Spin-3/2 Ising model on the Cairo pentagonal lattice, with J₁, J₂, h and D

The infinite Cairo pentagonal lattice has sites (0,0), (4,4) of type A and (1,−3), (−3,−1), (3,1), (−1,3) of type B, repeated with periods (8,0) and (0,8), with metric R² = x² + y². Each site has a doubled spin S = ±1 or ±3, and H = Σ J SᵢSⱼ + Σ D Sᵢ² − Σ h Sᵢ, counting each pair once, with couplings labelled by symmetry class.

class | R² | example | pairs per site
1 | 8 | (5,−1) to (3,1), B–B | 1/3
2 | 10 | (0,0) to (3,1), A–B | 4/3

Bound the ground-state energy per site, E₀, for (J₁, J₂, h, D) = (3, 2, 5, 1), (20, 17, 14, 13), (6, −4, 7, 3) and (20, −12, 16, 11).

With spatial averages M = ⟨S⟩, Q = ⟨S²⟩ and C = ⟨SᵢSⱼ⟩, the energy per site is E = (1/3)J₁C₁ + (4/3)J₂C₂ − (1/3)hM_A − (2/3)hM_B + (1/3)DQ_A + (2/3)DQ_B. An inequality that holds in every state of a small cluster can be averaged over all the cluster's symmetry images. That makes it a linear constraint on these moments in any configuration, periodic or not. Below, a, b, c, … are the values on a cluster's sites, in order, and brackets give the classes of their pairs. Each step adds a constraint that the last optimum violates, and minimizes E again. The steps were picked from a wider search, with the final certificate known.

For (3, 2, 5, 1), E = −(5/3)M_A − (10/3)M_B + (1/3)Q_A + (2/3)Q_B + C₁ + (8/3)C₂. Term by term, E ≥ −47 at the moments (M_A, M_B, Q_A, Q_B, C₁, C₂) = (3, 3, 1, 1, −9, −9).
On the site a (3,1) [type B], ⟨(a−2)²⟩ = 4 − 4M_B + Q_B ≥ 1, as the sum is odd, so L₁ = 3 − 4M_B + Q_B ≥ 0. It was −8 at the last optimum; now linear programming gives E ≥ −125/3 at (3, 3, 1, 9, −9, −9).
On (0,0) [type A], (a−2)² ≥ 1 gives L₂ = 3 − 4M_A + Q_A ≥ 0. It was −8; now E ≥ −39 at (3, 3, 9, 9, −9, −9).
On (0,0), (3,1) [types AB; in class 2], (a+b−1)² ≥ 1 gives L₃ = −2M_A − 2M_B + Q_A + Q_B + 2C₂ ≥ 0. It was −12; now E ≥ −29 at (−3, 3, 9, 9, −9, −9).
On (5,−1), (3,1) [types BB; in class 1], (a+b−1)² ≥ 1 gives L₄ = −2M_B + Q_B + C₁ ≥ 0. It was −6; now E ≥ −24 at (0, 0, 9, 9, −9, −9).
On the 4-site cluster a (0,0), b (3,1), c (−1,3), d (1,5) [types ABBB; cd in class 1; ab, ac in 2; bc, bd in a further class 3, with R² = 20], 2ab + 2ac + bc − bd + cd ≥ −27 in all 4⁴ states, so L₅ = 27 + C₁ + 4C₂ ≥ 0. It was −18; now E ≥ −20 at (0, 3, 9, 9, −3, −6).
On the sites of L₃, −3a − 3b + ab ≥ −9 in all 4² states, so L₆ = 9 − 3M_A − 3M_B + C₂ ≥ 0. It was −6; now E ≥ −18 at (−2, 3, 5, 9, −3, −6).
On the sites of L₄, −3a − 3b + ab ≥ −9 in all 4² states, so L₇ = 9 − 6M_B + C₁ ≥ 0. It was −12; now E ≥ −33/2 at (3/2, 0, 3, 9, −9, −9/2).
On the sites of L₅, 9a² + 3b² + 9c² + 6d² + 12ab + 12ac + 4bc − 4bd + 12cd ≥ −9 in all 4⁴ states, so L₈ = 3 + 3Q_A + 6Q_B + 4C₁ + 8C₂ ≥ 0. It was −6; now E ≥ −16 at (0, 1, 9, 5, −3, −6).
On a (0,0), b (3,1), c (−1,3), d (4,4), e (1,5) [types ABBAB], add these lines, whose means follow the arrows:
  −4(a + d) → −8M_A
  −4(b + c + e) → −12M_B
  a² + d² → 2Q_A
  b² + c² + e² → 3Q_B
  2ce → 2C₁
  2(ab + ac + bd + de) → 8C₂
Over 4⁵ states the least sum is −21, so L₉ = 21 − 8M_A − 12M_B + 2Q_A + 3Q_B + 2C₁ + 8C₂ ≥ 0. It was −12; now E ≥ −29/2 at (3/2, 0, 9, 9, −9, −9/2).
The certificate is E + 29/2 = (1/24)L₄ + (1/4)L₅ + (1/8)L₇ + (5/24)L₉ + (1/12)(9 − Q_A) + (1/6)(9 + C₁), in which no term is negative. From above, a search of periodic cells suggests S = −3 at (1,−3), (5,−1), (−5,1), (−1,3), (4,4); otherwise S = +3, with periods (8,8), (8,−8) (12-site cell). Per cell SᵢSⱼ sums to −36 over 4 and −72 over 16 pairs, which matches the optimum, so E₀ = −29/2.
Relative to the ordering energy (a uniformly random configuration’s energy minus this one’s), 5 + 29/2 = 39/2, the gap went 167%, 139%, 126%, 74%, 49%, 28%, 18%, 10%, 7.7%, 0, and dropping one constraint reopens it to 0.43% (L₄), 9.4% (L₅), 2.6% (L₇) or 7.7% (L₉). As C₂ = −9/2 + (1/4)L₅ − (1/4)(9 + C₁), any configuration within ε of E₀ has −9/2 − (3/2)ε ≤ C₂ ≤ −9/2 + ε.

For (20, 17, 14, 13), E = −(14/3)M_A − (28/3)M_B + (13/3)Q_A + (26/3)Q_B + (20/3)C₁ + (68/3)C₂. With L₁ to L₉, E ≥ −85 at (−3, 3/2, 9, 3, 3, −15/2).
On the sites of L₉, add:
  a² + d² → 2Q_A
  b² + c² + e² → 3Q_B
  2ce → 2C₁
  2(ab + ac + bd + de) → 8C₂
Over 4⁵ states the least sum is −17, so L₁₀ = 17 + 2Q_A + 3Q_B + 2C₁ + 8C₂ ≥ 0. It was −10; now E ≥ −68 at (−1/2, 2/3, 9, 19/3, −5, −11/2).
On a (4,−4), b (5,−1), c (0,0), d (8,0), e (3,1), f (4,4) [types ABAABA], add:
  −6(b + e) → −12M_B
  3(b² + e²) → 6Q_B
  6be → 6C₁
  4(ab + bd + ce + ef) → 16C₂
  2(ad + cf) − 2(ac + df) → 0, in a further class 5, with R² = 32
Over 4⁶ states the least sum is −72, so L₁₁ = 36 − 6M_B + 3Q_B + 3C₁ + 8C₂ ≥ 0. It was −8; now E ≥ −595/9 at (2, −1, 9, 19/3, −7, −5).
On the sites of L₁₁, add:
  6(b + e) → 12M_B
  3(b² + e²) → 6Q_B
  6be → 6C₁
  4(ab + bd + ce + ef) → 16C₂
  2(ad + cf) − 2(ac + df) → 0, in class 5
Over 4⁶ states the least sum is −72, so L₁₂ = 36 + 6M_B + 3Q_B + 3C₁ + 8C₂ ≥ 0. It was −12; now E ≥ −194/3 at (1/2, 0, 5, 9, −9, −9/2).
The certificate is E + 194/3 = (7/27)L₅ + (5/27)L₈ + (7/12)L₉ + (47/36)L₁₀ + (55/108)L₁₁ + (13/108)L₁₂. Take S = +1 at (0,0), (0,8); S = −3 at (1,−3), (5,−1), (−5,1), (−1,3), (4,4); otherwise S = +3, with periods (8,8), (8,−8) (12-site cell). Per cell SᵢSⱼ sums to −36 over 4 and −72 over 16 pairs, which matches the optimum, so E₀ = −194/3.
Relative to the ordering energy, 65 + 194/3 = 389/3, the gap went 16%, 2.6%, 1.1%, 0, and dropping one constraint reopens it to 3.6% (L₉), 6.9% (L₁₀), 2.6% (L₁₁) or 1.1% (L₁₂). Dropping just L₅ or L₈ costs nothing. The simpler choice of S = −3 on type A and S = +3 on type B has moments (−3, 3, 9, 9, 9, −9), so the certificate's nonzero terms are L₈ = 48, L₁₀ = 8 and L₁₂ = 36, and it lies (5/27)·48 + (47/36)·8 + (13/108)·36 = 71/3 above the lower bound.

For (6, −4, 7, 3), E = −(7/3)M_A − (14/3)M_B + Q_A + 2Q_B + 2C₁ − (16/3)C₂. With L₁ to L₁₂, E ≥ −151/3 at (1, 3/2, 1, 3, 0, 9).
On the sites of L₃, (a−b−1)² ≥ 1 gives L₁₃ = −2M_A + 2M_B + Q_A + Q_B − 2C₂ ≥ 0. It was −13; now E ≥ −39 at (0, 0, 9, 9, −9, 9).
On the sites of L₁₁, add:
  −6(b + e) → −12M_B
  3(b² + e²) → 6Q_B
  6be → 6C₁
  −4(ab + bd + ce + ef) → −16C₂
  2(ad + cf) − 2(ac + df) → 0, in class 5
Over 4⁶ states the least sum is −72, so L₁₄ = 36 − 6M_B + 3Q_B + 3C₁ − 8C₂ ≥ 0. It was −36; now E ≥ −49/2 at (3/2, 0, 3, 9, −9, 9/2).
On the sites of L₃, (2a−b−2)² ≥ 1 gives L₁₅ = 3 − 8M_A + 4M_B + 4Q_A + Q_B − 4C₂ ≥ 0. It was −6; now E ≥ −24 at (3, 3, 9, 9, 9, 9).
The certificate is E + 24 = (1/24)L₁ + (1/6)L₂ + (3/8)L₇ + (1/6)L₁₃ + (13/24)L₁₄ + (1/6)L₁₅. Take S = +3 everywhere. Per cell SᵢSⱼ sums to 18 over 2 and 72 over 8 pairs, which matches the optimum, so E₀ = −24.
Relative to the ordering energy, 15 + 24 = 39, the gap went 68%, 38%, 1.3%, 0, and dropping one constraint reopens it to 8.5% (L₇), 0.64% (L₁₃), 38% (L₁₄) or 1.3% (L₁₅). Dropping just L₁ or L₂ costs nothing. For general couplings the multipliers are (7h − 18J₁ − 24J₂ − 12D)/24 on L₁, (h − 2D)/6 on L₂, (26J₁ + 48J₂ − 9h + 36D)/24 on L₇, (12J₁ + 24J₂ − 5h + 20D)/6 on L₁₃, (3h − 6J₁ − 16J₂ − 12D)/24 on L₁₄ and (h − 3J₁ − 6J₂ − 4D)/6 on L₁₅. Varying h alone, the proof holds for 48/7 ≤ h ≤ 36/5.

For (20, −12, 16, 11), E = −(16/3)M_A − (32/3)M_B + (11/3)Q_A + (22/3)Q_B + (20/3)C₁ − 16C₂. With L₁ to L₁₅, E ≥ −61 at (−1/4, 3/4, 1, 6, −9/2, 9/2).
On the sites of L₉, add:
  −4(a + d) → −8M_A
  4b → 4M_B
  2(a² + d²) → 4Q_A
  b² + c² + e² → 3Q_B
  2ce → 2C₁
  −2(ab + ac + bd + de) → −8C₂
Over 4⁵ states the least sum is −11, so L₁₆ = 11 − 8M_A + 4M_B + 4Q_A + 3Q_B + 2C₁ − 8C₂ ≥ 0. It was −7; now E ≥ −521/9 at (−5/6, 4/3, 1, 11/3, −1, 9/2).
On a cluster of 5 sites, optimized weights (not listed), checked on all 4⁵ states, give L₁₇ = 51 − 16M_A − 10M_B + 7Q_A + 11Q_B + 9C₁ − 20C₂ ≥ 0. It was −2/3; now E ≥ −173/3 at (−7/8, 11/8, 1, 7/2, −3/4, 9/2).
On (0,0), (3,1), (4,4) [types ABA; ab, bc in 2; ac in 5], (a−b+c−2)² ≥ 1 gives 3 − 8M_A + 4M_B + 2Q_A + Q_B − 4C₂ + 2C₅ ≥ 0. On (4,−4), (0,0), (3,1) [types AAB; bc in 2; ac in a further class 4, with R² = 26; ab in 5], (a−b+c)² ≥ 1 gives −1 + 2Q_A + Q_B − 2C₂ + 2C₄ − 2C₅ ≥ 0. On a (5,−1), b (0,0), c (3,1), d (4,4) [types BABA; ac in 1; bc, cd in 2; ab, ad in 4; bd in 5], ⟨(a−b+2c−d)²⟩ = 2Q_A + 5Q_B + 4C₁ − 8C₂ − 4C₄ + 2C₅ ≥ 1, so −1 + 2Q_A + 5Q_B + 4C₁ − 8C₂ − 4C₄ + 2C₅ ≥ 0. Adding these three with weights 1, 2 and 1 cancels C₄ and C₅ and leaves −8M_A + 4M_B + 8Q_A + 8Q_B + 4C₁ − 16C₂ ≥ 0, or L₁₈ = −2M_A + M_B + 2Q_A + 2Q_B + C₁ − 4C₂ ≥ 0. It was −53/8; now E ≥ −761/15 at (7/5, 3/5, 31/5, 33/5, −27/5, 9/2).
The certificate is E + 761/15 = (17/30)L₄ + (4/5)L₇ + (31/30)L₁₄ + (4/15)L₁₆ + (1/15)L₁₇ + (16/15)L₁₈. Take S = +1 at (−4,4), (4,4); S = −3 at (1,−3), (−3,−1), (0,0), (3,1), (−1,3); otherwise S = +3, with periods (8,8), (8,−8) (12-site cell). Per cell SᵢSⱼ sums to −36 over 4 and 72 over 16 pairs, and the moments are (1/2, 0, 5, 9, −9, 9/2), so −761/15 ≤ E₀ ≤ −151/3. The gap, (1/15)·6 = 2/5, comes from L₁₇ = 6. The search did not close it.
Relative to the ordering energy, 55 + 151/3 = 316/3, the gap went 10%, 7.2%, 7.0%, 0.38%, and dropping one constraint widens it to 1.8% (L₄), 7.0% (L₇), 25% (L₁₄), 1.1% (L₁₆), 0.84% (L₁₇) or 7.0% (L₁₈). The simpler choice of S = +1 where y ≡ 3 mod 4; otherwise S = +3 (6-site cell) has moments (3, 2, 9, 5, 3, 6), so the certificate's nonzero terms are L₄ = 4, L₁₆ = 4, L₁₇ = 8 and L₁₈ = 3, and it lies (17/30)·4 + (4/15)·4 + (1/15)·8 + (16/15)·3 = 106/15 above the lower bound.

The searches whose results were kept took 0.7 s.